The mixture A₆B₄ in a one-dimensional trap, with Gaussian forces

Six bosons A of mass 2 and four bosons B of mass 1 move in ℝ, each with p²/2m + ½mx² (ħ = ω = 1). A pair at distance r has V = 0.4 exp(−r²) for AA, V = −0.8 exp(−r²) for AB and V = −0.4 exp(−r²) for BB. E is the ground-state energy.

Bounds, including those on the pairs' levels, are rounded outwards (lower ones down, upper ones up). The gap and percentages come from the printed numbers.

The total mass is 12 + 4 = 16. Post's identity makes H − 1/2 a sum of pair terms ½wp² + ½kr² + V, with k = mm′/16 and w = (m + m′)²/(16mm′). Bazley's projection certifies their levels.
pair | number | k | w | √(wk) | first order | level ≥
AA | 15 | 1/4 | 1/4 | 0.2500 | 0.1250 + 0.2828 | 0.3788
AB | 24 | 1/8 | 9/32 | 0.1875 | 0.0938 − 0.5060 | −0.4992
BB | 6 | 1/16 | 1/4 | 0.1250 | 0.0625 − 0.2309 | −0.2090
So E ≥ 0.5 + 15 × 0.3788 − 24 × 0.4992 − 6 × 0.2090 = −7.0528.

The internal kinetic energy of A₆ and B₄ can be reshared, since any normalized mix of pᵢ − P/N, pⱼ − P′/N′ and two species' relative momentum is conjugate to r, with P and P′ their total momenta. A share s from N bosons of total mass M gives like pairs w = 4s/M, and n unlike pairs √w = Σ√(s(N − 1)²/Mn) + √((M + M′)²/16MM′n). A gives 0.17 (was 3/4) to AA and 0.83 (was 1/4) to AB; B gives 0.76 (was 3/4) to AB and 0.24 (was 1/4) to BB (0.31 s to optimize).
pair | w, rounded down | √(wk) | first order | level ≥
AA | 0.17 × 1/3 ≥ 0.056666 | 0.1190 | 0.0595 + 0.3292 | 0.3397
AB | [√(0.83 × 25/288) + √(0.76 × 3/32) + √(1/72)]² ≥ 0.42666 | 0.2309 | 0.1155 − 0.4741 | −0.4419
BB | 0.24 × 1 ≥ 0.24000 | 0.12247 | 0.0612 − 0.2325 | −0.2122
Now E ≥ 0.5 + 15 × 0.3397 − 24 × 0.4419 − 6 × 0.2122 = −6.2833.

From above take exp(−½Σar²), with a = 0.18 for AA, 0.32 for AB and 0.16 for BB. A pair has ⟨r²⟩ = (1/2)R and ⟨exp(−r²)⟩ = (1 + R)^(−1/2), where R is its resistance in a network of conductances a. Modes within A have stiffness 6 × 0.18 + 4 × 0.32 = 2.36 and within B have stiffness 6 × 0.32 + 4 × 0.16 = 2.56. Energies are rounded up.
pair | R | (1/4)a(1/m + 1/m′) | (1/4)kR | ⟨V⟩ | all such pairs
AA | 2/2.36 ≈ 0.8475 | 0.0450 | 0.0530 | 0.2943 | 5.8845
AB | (5/6)/2.36 + (3/4)/2.56 + 1/7.680 ≈ 0.7763 | 0.1200 | 0.0243 | −0.6002 | −10.9416
BB | 2/2.56 ≈ 0.7813 | 0.0800 | 0.0123 | −0.2997 | −1.2444
With the centre of mass, E ≤ −5.8015.

So −6.2833 ≤ E ≤ −5.8015. The gap 0.4818 is 2.3% of the trial state's Σ|⟨V⟩| = 20.6, and resharing closed 61% of Post's. Gaussians of the unrounded widths overshoot the reshared levels by totals of 0.3648 for AA, 0.0817 for AB and 0.0096 for BB, leaving 0.0257 for the trial state's extra kinetic energy and rounding. Attraction wins, as E is below the free 5. Without the trap this state has internal energy −7.753 or less, so some of the atoms bind by themselves.

Changing only AB gives:
V for AB | A's share to AB | Post | reshared | upper
0.8 exp(−r²) | 0.63 | 14.616 | 14.865 | 17.603
−0.4 exp(−r²) | 0.75 | 0.452 | 0.851 | 1.160
−1.6 exp(−r²) | 0.88 | −23.080 | −21.538 | −20.814